Choosing moments to bound the energy of a seven-site cluster with nine bonds in the Hubbard model

The seven sites have one orbital each, and the nine bonds are 1–2–3–4–5–6, 1–5, 2–6, 4–6 and 4–7. The Hamiltonian is H = −t Σ hᵢⱼ + U Σ nᵢ↑nᵢ↓, where hᵢⱼ = Σσ (c†ᵢσ cⱼσ + h.c.) hops along a bond. Here t = 1 and U = 6, so energies are in units of t.

E₀ is the lowest energy of this finite lattice model with four electrons. Which of 10 families of constraints raise a lower bound on it most cheaply?

Bounds are rounded outwards (lower ones down, upper ones up), and in the table of candidates, shares between 1.5% and 2% are rounded down. Unless stated otherwise, gaps and percentages come from the printed numbers.

The one-electron levels are −2.822, −1, −0.658, 0, 0.392, 1.819 and 2.268, so four free electrons close a shell below a gap of 0.342, at a total of −7.64. With the interaction, the best determinant found, with Sᶻ = 1, gives E₀ ≤ −5.1920, and a Lanczos vector of spin 1 over 441 determinants gives E₀ ≤ −5.8687. Their difference, 0.6767, serves as the correlation energy.

A ground state makes the matrix ⟨A†B⟩ positive semidefinite for A, B in any list of operators, and has ⟨A†(Σnᵢ − 4)⟩ = 0, so the least ⟨H⟩ under these conditions is a lower bound. The first list has 1, cᵢσ, nᵢ, nᵢ↑nᵢ↓, cᵢ↑cᵢ↓, the spins Sᵢ and their adjoints. Averaging over spin rotations leaves 161 unknown moments, and the bound is −7.6431, which up to rounding is no better than dropping the interaction. No state has the optimal moments found. They make site 4 empty, single and double with probabilities p₀ = 0.018, p₁ = 0.982 and p₂ = 0.000, for which Cauchy–Schwarz limits √(⟨h₃₄⟩² + ⟨h₄₅⟩² + ⟨h₄₆⟩² + ⟨h₄₇⟩²) to √(8p₁)(√p₀ + √p₂) = 0.38, yet they have √(0.603² + 0.866² + 0.910² + 1.342²) = 1.93.

At site 2 the equations of motion are
  [c₂↑, H] = −c₁↑ − c₃↑ − c₆↑ + 6n₂↓c₂↑,
  [n₂↓c₂↑, H] = 6n₂↓c₂↑ − (n₂↓c₁↑ − S⁻₂c₁↓ + c†₁↓c₂↑c₂↓) − (n₂↓c₃↑ − S⁻₂c₃↓ + c†₃↓c₂↑c₂↓) − (n₂↓c₆↑ − S⁻₂c₆↓ + c†₆↓c₂↑c₂↓).
They suggest some of these 10 candidates, each taken together with adjoints, spin-rotated images and i ↔ j:
- Hubbard operators: nᵢ↓cᵢ↑ on the 7 sites
- bond hops: c†ᵢσ cⱼσ′ on the 9 bonds
- spin-dressed electrons: Sᶻᵢcⱼ↑ + S⁻ᵢcⱼ↓ on the 9 bonds
- charge-dressed electrons: nᵢcⱼ↑ on the 9 bonds
- pair-dressed holes: c†ⱼ↓cᵢ↑cᵢ↓ on the 9 bonds
- spin-3/2 operators: S⁺ᵢcⱼ↓ on the 9 bonds
- distant spin dressings: Sᶻᵢcₖ↑ + S⁻ᵢcₖ↓ on the 10 pairs i, k two bonds apart
- distant hops: c†ᵢσ cₖσ′ on the 10 pairs i, k two bonds apart
- three-site density matrices: ρ ⪰ 0 on the 15 connected triples
- stationarity conditions: ⟨[H, A†B]⟩ = 0, true of any eigenstate, for A and B of the form cᵢ↑ or nᵢ↓cᵢ↑

Each round tries every candidate left. The table gives the share of the remaining gap that it closes, and in brackets the moments that it adds. Of those that close at least 2% and a third of the round's largest share, the best per added moment is kept. A row ends when its family is kept. We stop after six rounds. Figures for sets whose bounds aren't printed use unrounded values.

candidate | round 1 | round 2 | round 3 | round 4 | round 5 | round 6
Hubbard operators | 50% (63)
bond hops | 35% (270) | 14% (252) | 2% (204) | 1.7% (155) | 3% (110) | 1% (93)
spin-dressed electrons | 0% (244) | 60% (301)
charge-dressed electrons | 10% (238) | 35% (295) | 14% (450) | 12% (566)
pair-dressed holes | 37% (218) | 16% (290) | 6% (445) | 4% (584) | 12% (739) | 21% (559)
spin-3/2 operators | 0% (207) | 0% (189) | 2% (68) | 1% (10) | 1% (10) | 0.2% (10)
distant spin dressings | 0% (290) | 41% (342) | 45% (521)
distant hops | 1% (308) | 5% (288) | 1% (239) | 1% (188) | 3% (153) | 3% (153)
three-site density matrices | 47% (1077) | 47% (1020) | 19% (851) | 14% (795) | 17% (645)
stationarity conditions | 0% (84) | 13% (60) | 2% (60) | 1% (60) | 1.8% (60) | 4% (31)

round | added | moments | largest block | seconds for the kept set | E₀ ≥ | gap/correlation energy
1 | Hubbard operators | 224 | 14 | 0.06 | −6.7639 | 132%
2 | spin-dressed electrons | 525 | 32 | 0.2 | −6.2284 | 53%
3 | distant spin dressings | 1046 | 52 | 0.7 | −6.0679 | 29%
4 | charge-dressed electrons | 1612 | 70 | 3.4 | −6.0435 | 26%
5 | three-site density matrices | 2257 | 70 | 6.6 | −6.0140 | 21%
6 | pair-dressed holes | 2816 | 88 | 11 | −5.9842 | 17%

The spin-dressed electrons work together with the Hubbard operators: they raise the bound by under 0.001 in round 1, but by 0.5355 in round 2. Once the spin-dressed electrons are in, the gain from three-site density matrices falls from 0.423 to 0.070. Leaving one family out of the final set multiplies its gap by 2.2 (Hubbard operators), 2.00 (spin-dressed electrons), 2.0 (distant spin dressings), 1.27 (charge-dressed electrons), 1.33 (three-site density matrices) and 1.26 (pair-dressed holes).

Here are some uncertified moments of the optima found, beside the trial state's. Spin correlations are left out where the energy needn't fix them yet.

moment | round 1 | round 2 | round 6 | trial state
⟨n₁⟩ | 0.528 | 0.583 | 0.584 | 0.539
⟨n₂⟩ | 0.671 | 0.585 | 0.572 | 0.570
⟨n₃⟩ | 0.635 | 0.600 | 0.613 | 0.691
⟨n₄⟩ | 0.669 | 0.616 | 0.617 | 0.595
⟨n₅⟩ | 0.611 | 0.576 | 0.576 | 0.602
⟨n₁↑n₁↓⟩ | 0.004 | 0.007 | 0.008 | 0.008
⟨n₂↑n₂↓⟩ | 0.010 | 0.015 | 0.014 | 0.017
⟨n₃↑n₃↓⟩ | 0.006 | 0.007 | 0.008 | 0.010
⟨n₄↑n₄↓⟩ | 0.012 | 0.031 | 0.032 | 0.031
⟨n₅↑n₅↓⟩ | 0.012 | 0.016 | 0.019 | 0.025
⟨h₁₂⟩ | 0.870 | 0.765 | 0.715 | 0.624
⟨h₁₅⟩ | 0.738 | 0.769 | 0.744 | 0.793
⟨h₂₃⟩ | 0.946 | 0.763 | 0.736 | 0.825
⟨h₂₆⟩ | 0.513 | 0.624 | 0.591 | 0.581
⟨h₃₄⟩ | 0.644 | 0.682 | 0.615 | 0.505
⟨S₁·S₂⟩ | – | −0.071 | −0.037 | −0.015
⟨S₁·S₅⟩ | – | −0.057 | −0.056 | −0.061
⟨S₂·S₃⟩ | – | −0.041 | −0.045 | −0.048
⟨S₂·S₆⟩ | – | −0.059 | −0.047 | −0.051

The mean occupations per one-electron orbital, each rounded on its own, are:

level | round 1 | round 2 | round 6 | trial state
−2.822 | 1.880 | 1.854 | 1.815 | 1.822
−1.000 | 1.204 | 1.177 | 1.139 | 0.965
−0.658 | 0.903 | 0.781 | 0.798 | 0.958
0.000 | 0.005 | 0.076 | 0.081 | 0.084
0.392 | 0.005 | 0.053 | 0.085 | 0.088
1.819 | 0.002 | 0.040 | 0.052 | 0.049
2.268 | 0.001 | 0.019 | 0.030 | 0.033

With the multipliers checked in interval arithmetic, the families kept give −5.9842 ≤ E₀ ≤ −5.8687. For other values of U, here is the bracket with the first list and Hubbard operators, and the share of it that one more family closes.

U | −8 | −2 | 1 | 2 | 4 | 8 | 16
E₀ ≤ | −18.372 | −9.402 | −7.053 | −6.613 | −6.148 | −5.684 | −5.338
E₀ ≥ | −18.908 | −9.705 | −7.238 | −7.082 | −6.896 | −6.671 | −6.477
bond hops | <0.1% | 0% | 10% | 11% | 13% | 14% | 15%
spin-dressed electrons | 18% | 23% | 67% | 56% | 59% | 60% | 62%
charge-dressed electrons | 41% | 29% | 38% | 31% | 34% | 36% | 38%
pair-dressed holes | 19% | 10% | 24% | 18% | 18% | 14% | 9%
spin-3/2 operators | 0% | 0% | 0% | 0% | 0% | 0% | 0%
distant spin dressings | 9% | 32% | 55% | 47% | 46% | 37% | 25%
distant hops | 0% | 0% | 2% | 4% | 6% | 5% | 3%
three-site density matrices | 39% | 26% | 43% | 39% | 46% | 48% | 47%
stationarity conditions | 5% | 2% | 7% | 8% | 12% | 13% | 12%